Weighted Anderson clusters for the spin-1 Heisenberg bond-alternating diamond chain

Each cell n ∈ ℤ has spins aₙ, bₙ and cₙ of length 1 (ħ = 1), and

H = Σₙ [aₙ·bₙ + aₙ·cₙ + 0.5 (bₙ·aₙ₊₁ + cₙ·aₙ₊₁) + 0.25 bₙ·cₙ].

Bound the ground-state energy per cell, e, by sharing each coupling among its copies in a finite cluster, equally and then optimally.

Gaps come from the printed, rounded bounds.

If the translates of K add up to H, then e is at least K's lowest level. All bounds are verified and rounded outwards. On the consecutive sites a₁, b₁, c₁, a₂ (written a₁…a₂), equal shares give

K = a₁·b₁ + a₁·c₁ + (1/2) (b₁·a₂ + c₁·a₂) + (1/4) b₁·c₁.

For total spin 0, with a₁ + b₁ of length 0, 1 or 2, the matrix is [[−3, −5√3/6, 0], [−5√3/6, −19/8, −5√15/24], [0, −5√15/24, −9/8]]. The sectors of K begin at −4.25 for total spin 0 (3 multiplets), −3.616 for 1 (6), −2.309 for 2 (6), −0.031 for 3 (3) and 3.25 for 4 (1). So e ≥ −4.25.

On c₁…a₃, equal shares give

K = a₂·b₂ + a₂·c₂ + (1/2) b₂·a₃ + (1/4) (c₁·a₂ + c₂·a₃ + b₂·c₂).

The lowest sectors of K begin at −3.407 for total spin 0 (6 multiplets), −3.978 for 1 (15), −3.477 for 2 (15) and −2.437 for 3 (10). So e ≥ −3.978.

The lowest multiplet has ⟨c₁·a₂⟩ = −0.68 and ⟨c₂·a₃⟩ = −1.35. To first order, moving part of a positive coupling to a copy with a higher mean raises the level. Optimizing and rounding gives

K = a₂·b₂ + a₂·c₂ + 0.5 b₂·a₃ + 0.5 c₁·a₂ + 0.25 b₂·c₂.

The lowest sectors of K begin at −3.340 for total spin 0, −3.905 for 1, −3.583 for 2 and −2.777 for 3. So e ≥ −3.905. This cluster's −3.904 in the table below uses the shares before rounding.

Matrix-product states of bond dimension χ give e ≤ −3.338 (χ = 2), −3.489 (χ = 4) and −3.508 (χ = 8 to 48). For 8 of the 14 clusters tried, picked by their results, the table has the lower bound with equal shares, that level's total spin, and the bound with optimized shares. A gap is the distance to −3.508 as a fraction of |e| ≈ 3.508.

cluster | spins | states | equal shares | total spin | gap | optimized | gap | time
a₁…a₂ | 4 | 81 | −4.25 | 0 | 21% | −4.25 | 21% | 0.01 s
a₁…b₂ | 5 | 243 | −3.991 | 1 | 14% | −3.982 | 14% | 0.02 s
b₁…c₂ | 5 | 243 | −3.582 | 3 | 2.1% | −3.582 | 2.1% | 0.01 s
c₁…a₃ | 5 | 243 | −3.978 | 1 | 13% | −3.904 | 11% | 0.03 s
a₁…c₂ | 6 | 729 | −3.659 | 2 | 4.3% | −3.573 | 1.9% | 0.05 s
c₁…c₃ | 7 | 2187 | −3.602 | 3 | 2.7% | −3.563 | 1.6% | 0.1 s
b₁…c₃ | 8 | 6561 | −3.547 | 4 | 1.1% | −3.543 | 1.0% | 0.2 s
a₁…c₃ | 9 | 19683 | −3.597 | 3 | 2.5% | −3.537 | 0.83% | 3 s

So −3.537 ≤ e ≤ −3.508. The lower bound comes from the row a₁…c₃, whose shares are listed below. The cluster a₁…b₂, which cuts b₀·a₁, c₀·a₁ on the left and a₂·c₂, b₂·a₃, b₂·c₂ on the right, leaves an optimized gap of 0.474, which is 6.4 times the 0.074 of b₁…c₂, which cuts a₁·b₁, a₁·c₁ on the left and b₂·a₃, c₂·a₃ on the right. On c₁…c₃ optimizing gains 0.039. With the rest kept equal, reweighting aₙ·bₙ and aₙ·cₙ alone recovers 26% of the unrounded gain; cₙ·aₙ₊₁ alone, 7%; bₙ·cₙ alone, 4% (separate gains need not add up).

On a₁…c₃, the rounded shares below, listed from left to right, prove e ≥ −3.537. At the optimum, some state of the lowest level gives all copies of a term one mean. The means are uncertified.

term | copies' means at equal shares | new shares | common mean at the optimum | trial state
aₙ·bₙ | −1.48, −1.28, −1.33 | 0.05, 0.46, 0.49 | −1.371 | −1.371
aₙ·cₙ | −1.48, −1.28, −1.33 | 0.05, 0.46, 0.49 | −1.371 | −1.371
bₙ·aₙ₊₁ | −1.12, −1.12 | 0.21, 0.29 | −1.045 | −1.015
cₙ·aₙ₊₁ | −1.12, −1.12 | 0.21, 0.29 | −1.045 | −1.015
bₙ·cₙ | 1.00, 1.00, 1.00 | 0.08, 0.09, 0.08 | 1.000 | 1.000

Periodic rings have the uncertified energies per cell −3.5727 for 2 cells (below [−3.537, −3.508]) and −3.5206 for 3 (inside).

With coupling J on bₙ·cₙ, the cluster c₁…a₃ has these rounded best shares. The upper bounds use χ ≤ 16.

J | equal-share bound | shares of cₙ·aₙ₊₁ | e ≥ | e ≤
0.125 | −4.102 | 0.5, 0 | −4.017 | −3.633
0.375 | −3.855 | 0.4, 0.1 | −3.796 | −3.383
0.5 | −3.733 | 0.4, 0.1 | −3.687 | −3.258
0.75 | −3.499 | 0.3, 0.2 | −3.490 | −3.008